Charge transfer with three strictly correlated electrons on 5 sites of a body-centred cubic lattice

A finite lattice model has three electrons, at most one per site. With coordinates in units of 1/√3, the sites are A (2,1,0), B (1,0,1), C (1,2,1), D (0,1,2), E (3,0,3). The Coulomb pair energy 60/r is rounded to w = 60, 52, 37, 31, 30 at squared distances r² = 1, 4/3, 8/3, 11/3, 4. For 0 ≤ x ≤ 0.7 the mean occupations are ρ = A 0.4, B 0.3 + x, C 1 − x, D 1 − x, E 0.3 + x. A plan is a mixture of configurations (lists of occupied sites) with these means, and V(x) is the least mean repulsion of any plan.

The pair energies are
   B  C  D  E
A 60 60 37 31
B    52 60 37
C       60 30
D          31

Lower bounds. For a potential u on the sites, let c be the least of repulsion minus summed u over the 10 configurations. Averaging over a plan gives V(x) ≥ c + Σ u_i ρ_i(x), a line of slope u_B + u_E − u_C − u_D. Each u below is optimal at the stated x, and a configuration that attains c is in brackets.
1. At x = 0, u = (36, 51, 58, 53, 0) has c = 157 − 147 = 10 (ACD) and Σuρ = 140.7 − 60x, so V ≥ 150.7 − 60x.
2. At x = 0.7, u = (29, 58, 20, 29, 0) has c = 157 − 116 = 41 (ABD) and Σuρ = 78 + 9x, so V ≥ 119 + 9x.
3. Lines 1 and 2 cross at x ≈ 0.46, where u = (29, 58, 44, 53, 0) has c = 157 − 140 = 17 (ABD) and Σuρ = 126 − 39x, so V ≥ 143 − 39x.
4. Lines 1 and 3 cross at x ≈ 0.37, where u = (43, 58, 58, 53, 0) has c = 157 − 154 = 3 (ABD) and Σuρ = 145.6 − 53x, so V ≥ 148.6 − 53x.

Upper bounds. At both ends, and wherever the highest line changes, a plan attains it:
x = 0: 0.4 ACD + 0.3 BCD + 0.3 CDE costs 0.4·157 + 0.3·172 + 0.3·121 = 150.7.
Lines 1 and 4, x = 2.1/7 = 0.3: 0.3 ADE + 0.3 BCD + 0.3 BCE + 0.1 ACD costs 0.3·99 + 0.3·172 + 0.3·119 + 0.1·157 = 132.7.
Lines 4 and 3, x = 5.6/14 = 0.4: 0.4 BCE + 0.3 ADE + 0.2 BCD + 0.1 ABD costs 0.4·119 + 0.3·99 + 0.2·172 + 0.1·157 = 127.4.
Lines 3 and 2, x = 24/48 = 0.5: 0.5 BCE + 0.2 ABD + 0.2 ADE + 0.1 BDE costs 0.5·119 + 0.2·157 + 0.2·99 + 0.1·128 = 123.5.
x = 0.7: 0.4 ABE + 0.3 BCE + 0.3 BDE costs 0.4·128 + 0.3·119 + 0.3·128 = 125.3.
Mixing neighbouring plans attains it in between, so V is exact throughout. Its greatest sag below its end-to-end chord is 9.06, and relative to that the largest gap was 21% with 2 lines and 5.2% with 3.

At a kink two potentials are optimal, so their difference stops a combination of counts n from fluctuating:
x | slope | in every optimal plan
0.3 | −60 → −53 | n(AB) = 1
0.4 | −53 → −39 | n(AC) = 1
0.5 | −39 → 9 | n(CD) = 1
For any bias b between −39 and 9, V(x) − bx is least at x = 0.5.